Delsarte–Yudin and Cohn–Woo three-point bounds for 61 particles on the sphere S⁷ with the logarithmic repulsion −ln r

N = 61 classical particles lie on the unit sphere in ℝ⁸, and r is the chord between two. The energy E sums −ln r over all 1830 pairs, and E₀ is its minimum.

Bounds are rounded outwards (lower ones down, upper ones up). The percentages that pairs and triples leave or close come from the printed bounds, and shares of the slack are rounded so that they add up.

With t = x·y = 1 − r²/2, a pair has f(t) = −½ ln(2 − 2t). The zonal polynomials of S⁷ are P₁ = t, P₂ = (8t² − 1)/7, P₃ = (10t³ − 3t)/7, P₄ = (40t⁴ − 20t² + 1)/21, P₅ = (56t⁵ − 40t³ + 5t)/21, … By the addition theorem, each structure factor S_k = 1 + (2/61) Σ_pairs P_k(t) is a sum of squares. For h = Σ c_k P_k,
E = 1860.5 c₀ − 30.5 h(1) + Σ_pairs (f − h) + 30.5 Σ_(k≥1) c_k S_k,
so E₀ ≥ 1860.5 c₀ − 30.5 h(1) if h ≤ f and c₁, c₂, … ≥ 0.

Where should h touch f? The uniform moments are ⟨t^j⟩ = 0, 1/8, 0, 3/80, 0, … If S₁ to S_m vanished, a particle's 60 partners would have Σ t^j = 61⟨t^j⟩ − 1 = −1, 53/8, −1, 103/80, −1, … up to j = m. Rule m, the Gauss or Radau quadrature for these sums, puts w partners at each root t of a polynomial. As f's derivatives are nonnegative, its Hermite interpolant there is an h ≤ f. Each has c_k ≥ 0, and proves E₀ ≥ 30.5 Σ w f. The last column is the rule's own 1 + Σ w P_(m+1)(t), which no real configuration can make negative. All entries are calculated from the unrounded t and w.
m | polynomial | t (w) | f(t) | lower bound | S_(m+1)
1 | 60t + 1 | −0.017 (60) | −0.3548 | −649.4 | −7.6
2 | (t + 1)(472t − 45) | −1 (6.14), 0.095 (53.86) | −0.6931, −0.2965 | −616.8 | −7.3
3 | 416t² + 56t − 45 | −0.403 (25.47), 0.268 (34.53) | −0.5159, −0.1903 | −601.24 | −0.83
4 | (t + 1)(450t² + 22t − 45) | −1 (0.68), −0.342 (27.88), 0.293 (31.44) | −0.6931, −0.4935, −0.1734 | −600.308 | 0.70
At m = 5, 170t³ + 280t² + 5t − 28 has a root outside (−1, 1). Rule 4 has S₆ = 3.1, S₇ = 0.054, S₈ = 0.93, S₉ = 0.46, S₁₀ = 1.9, and nothing negative up to k = 18, so by duality those degrees add nothing.

For an explicit h of degree 4, round the nodes to −1, −0.3, −0.3, 0.3, 0.3 (doubled where h is tangent). Calculated unrounded and shown to 6 decimals, f's divided differences are
order 0: −0.693147, −0.477756, −0.477756, −0.168236, −0.168236
order 1: 0.307702, 0.384615, 0.515866, 0.714286
order 2: 0.109876, 0.218751, 0.3307
order 3: 0.08375, 0.186581
order 4: 0.079101
h = −0.693147 + 0.307702(t + 1) + 0.109876(t + 1)(t + 0.3) + 0.08375(t + 1)(t + 0.3)² + 0.079101(t + 1)(t + 0.3)²(t − 0.3)
= −0.34708 + 0.499074t + 0.260487t² + 0.186581t³ + 0.079101t⁴
= −0.311553 + 0.555048 P₁ + 0.262533 P₂ + 0.130607 P₃ + 0.041528 P₄.
Here f − h = (t + 1)(t + 0.3)²(t − 0.3)² f⁽⁵⁾(ξ)/120 ≥ 0, h(1) = 0.67816 and E₀ ≥ −600.33.

Could real particles follow rule 4? Call its shells A, B, C. The polynomials ℓ_a = Σ ℓ_ak P_k that are 1 on shell a and 0 on the others are 0.0294 + 0.0574 P₁ + 1.0281 P₂, 0.4016 − 1.6935 P₁ − 2.0951 P₂, 0.569 + 1.6361 P₁ + 1.067 P₂. Sums of their products would be uniform averages, so a pair in shell c, at t, would carry 61 Σ ℓ_ak ℓ_bk P_k(t)/n_k − ℓ_a(1)δ_bc − ℓ_b(1)δ_ac triangles with the other sides a and b, where n_k = 1, 8, 35 counts harmonics. The table uses the unrounded t and ℓ, and takes each triangle on one of its sides.
ab on c | Gram determinant | count
AA on A | −4 | −0.36
AB on A | −1.8 | 1.094
AC on A | −0.5 | −1.057
BB on A | −0.467 | −4.379
BC on A | −0.002 | 31.17
CC on A | −0.343 | 1.326
BB on B | 0.57 | 9.069
BC on B | 0.749 | 17.922
CC on B | 0.653 | 12.76
CC on C | 0.793 | 19.092
The count is negative for AA on A, AC on A and BB on A. The count is positive, although a negative determinant forbids the triangle, for AB on A, BC on A and CC on A.

For three distinct particles x, y, z let u = x·y, v = x·z, p = y·z − uv and q = (1 − u²)(1 − v²). The zonal polynomials of the azimuths about x become Q₀ = 1, Q₁ = p, Q₂ = (7p² − q)/6, Q₃ = (3p³ − pq)/2, Q₄ = (33p⁴ − 18p²q + q²)/16, Q₅ = (143p⁵ − 110p³q + 15pq²)/48, … Averaged over triples, M_k[i, j] = 59⟨u^i v^j Q_k⟩ + ⟨u^(i+j) (1 − u²)^k⟩ is positive semidefinite, by the same addition theorem, and the Gram determinant requires q ≥ p². A semidefinite program adds this up to total degree D, and interval arithmetic verifies its bound.
D | moments | nearest shells t (w) with w > 0.06, uncertified | lower bound | seconds
8 | 40 | −1 (0.5), −0.91 (0.3), −0.34 (27.8), 0.29 (31.3) | −600.254 | 0.3
10 | 66 | −1 (0.4), −0.85 (0.6), −0.34 (26), −0.16 (2.2), 0.3 (30.8) | −600.196 | 0.3
12 | 101 | …, −0.8 (0.2), −0.57 (2.6), −0.31 (25.7), 0.13 (1.6), 0.3 (29.4) | −600.163 | 3.7
14 | 146 | …, −0.59 (2.1), −0.32 (24.8), −0.15 (1.6), 0.15 (2.8), 0.31 (28.2) | −600.139 | 15
16 | 203 | …, −0.44 (2.1), −0.31 (24.3), 0.14 (1.1), 0.24 (5.5), 0.31 (24.4) | −600.136 | 41

The best of 1000 numerical descents has, numerically, 16 kinds of site, with t from −0.994 to 0.433. Its verified energy gives −600.136 ≤ E₀ ≤ −599.849. Random positions average −564.25, so the correlation energy (the amount that the upper bound saves) is 35.60. Pairs alone leave 1.3% of the correlation energy. Triples close 11.8% of that at D = 8, 24.4% at D = 10, 31.6% at D = 12, 36.8% at D = 14 and 37.5% at D = 16, leaving 0.81%.

At D = 10 the gain over pairs (uncertified) falls to 88% without M₀, 16% without M₁, 37% without M₂ and 29% without M₃. It stays above 95% without any one of q ≥ p², M₄ and M₅. At D = 16, S₁ to S₆ are 0, 0.00024, 0, 0.050, 0.82, 2.7 in the relaxed optimum (where 0 means under 10⁻⁴) and 0, 0.00097, 0.0047, 0.16, 0.82, 2.5 in the trial. On the trial, the certificate's slack comes from M₃ (34%), penalized triangles (30%), M₂ (19%), M₄ (8%), M₁ (7%) and smaller terms (2%). No pair's slack can exceed the gap, so interval bounds on it show that a ground state has every r ≥ 0.18.